Closed-form bounds for a 15-site piece of the square lattice in the Hubbard model

The sites, with one orbital each, lie on a square grid:

         1
 2   3   4   5   6   7
 8   9  10  11  12  13
                14  15

The 20 nearest-neighbour bonds are 2–3–4–5–6–7, 8–9–10–11–12–13, 14–15, 1–4, 2–8, 3–9, 4–10, 5–11, 6–12, 7–13, 12–14 and 13–15. The Hamiltonian is H = −t Σ hᵢⱼ + U Σ nᵢ↑nᵢ↓, where hᵢⱼ = Σσ (c†ᵢσ cⱼσ + h.c.) hops along a bond. Here t = 1 and U = 2.4, so energies are in units of t.

We bracket E₀, the lowest energy of this finite lattice model with 15 electrons, from the bond graph and its spectrum. Working figures are rounded, while bounds come from interval arithmetic.

Bounds are rounded outwards (lower ones down, upper ones up, after a tiny safety margin that can shift even round values), and working figures to the nearest. Gaps and percentages come from the printed bounds.

The graph is bipartite, with the eight sites 1, 3, 5, 7, 8, 10, 12 and 15 on one sublattice and seven on the other, so by Lieb's theorem the ground state has spin 1/2. Its adjacency matrix A has three zero eigenvalues, and the others are ±x, where y = x² solves y⁶ − 20y⁵ + 140y⁴ − 423y³ + 577y² − 341y + 66 = 0. So x = 2.9256, 2.4495, 1.6870, 1.1076, 1 and 0.6067. Dropping the repulsion gives E₀ ≥ −2Σx ≥ −19.553.

At half filling the repulsion equals 1.2Σ(nᵢ − 1)². Shared equally among each site's bonds, it leaves 20 dimers, whose lowest states are singlets at w/2 − √(w²/4 + 4), with w the mean of 2.4/degree over the two ends.

degrees | bonds | w | energy ≥
1 and 4 | 1 | 3/2 | −1.3861
2 and 2 | 2 | 6/5 | −1.4881
2 and 3 | 5 | 1 | −1.5616
2 and 4 | 1 | 9/10 | −1.6001
3 and 3 | 5 | 4/5 | −1.6397
3 and 4 | 6 | 7/10 | −1.6804

These add up to −32.0513, worse than dropping the repulsion. Give each site all of its repulsion and half of each hop. Its d neighbours act as one orbital with hopping √d/2, so that star's lowest energy is 0.6 − √(0.36 + d). With one of degree 1, five of degree 2, seven of degree 3 and two of degree 4, E₀ ≥ −0.5662 − 5×0.9363 − 7×1.2331 − 2×1.4881 = −16.8556.

Langer and Mattis's bound splits H − 9 by spin, into two copies of Tσ + 0.6Σsᵢ(nᵢσ − ½), where Tσ is one spin's hopping and sᵢ = 2nᵢ,−σ − 1 = ±1 is conserved. With s the diagonal matrix of those signs, each is at least −½tr√(A² + 0.36 − 0.6(As + sA)). Changing sign on one sublattice reverses only the last term, so by concavity it can be dropped:
E₀ ≥ 9 − tr√(A² + 0.36) ≈ 9 − 2(2.9865 + 2.5219 + 1.7905 + 1.2597 + 1.1662 + 0.8533) − 3×0.6 = −13.9562, and the certified bound is E₀ ≥ −13.957.

For upper bounds, let the two spins fill the negative levels of −A with opposite staggered potentials ±Δ. At Δ = 0.7, with ω = √(x² + Δ²), each eigenvalue ±x contributes −x²/ω to the hopping energy and Δ/ω to the total staggered moment.

x | eigenvalues | ω | x²/ω | Δ/ω
2.9256 | 2 | 3.0082 | 2.8453 | 0.2327
2.4495 | 2 | 2.5476 | 2.3552 | 0.2748
1.6870 | 2 | 1.8265 | 1.5582 | 0.3832
1.1076 | 2 | 1.3103 | 0.9363 | 0.5342
1.0000 | 2 | 1.2207 | 0.8192 | 0.5734
0.6067 | 2 | 0.9263 | 0.3974 | 0.7557
0.0000 | 3 | 0.7000 | 0.0000 | 1.0000

The hopping energy is −17.8232, and the moment per site is m = 0.56720. Each site's double occupancy is (1 − mᵢ²)/4, and uneven moments only lower the total, so this spin-density wave's repulsion is at most 9(1 − m²) ≈ 6.1046, and E₀ ≤ −11.718. A self-consistent unrestricted determinant reaches −11.770, with |n↑ − n↓| = 0.75 (1), 0.63 (8), 0.60 (2), 0.59 (14, 15), 0.58 (3), 0.54 (5), 0.53 (9), 0.52 (7, 13), 0.50 (12), 0.49 (6, 11), 0.48 (10) and 0.37 (4) on the sites in brackets.

A product of singlets puts the two-electron ground state on 2–8, 3–9, 4–10, 5–11, 6–7, 12–14 and 13–15 (1.2 − √5.44 = −1.1324 each), and leaves one electron on site 1. The other 13 bonds average to zero, so E₀ ≤ −7.926.

With the unrestricted determinant, −13.957 ≤ E₀ ≤ −11.770, a gap of 19% of that state's binding energy from separate sites. Redoing the closed-form constructions at other U gives:

U | E₀ ≥ | ≤ spin-density wave | ≤ product of singlets | gap to the best of these
0.5 | −18.129 | −17.767 | −12.358 | 2.0%
1 | −16.853 | −16.017 | −10.930 | 5.2%
2 | −14.695 | −12.820 | −8.652 | 15%
4 | −11.550 | −8.470 | −5.798 | 36%
8 | −7.870 | −4.761 | −3.304 | 65%
16 | −4.614 | −2.468 | −1.723 | 87%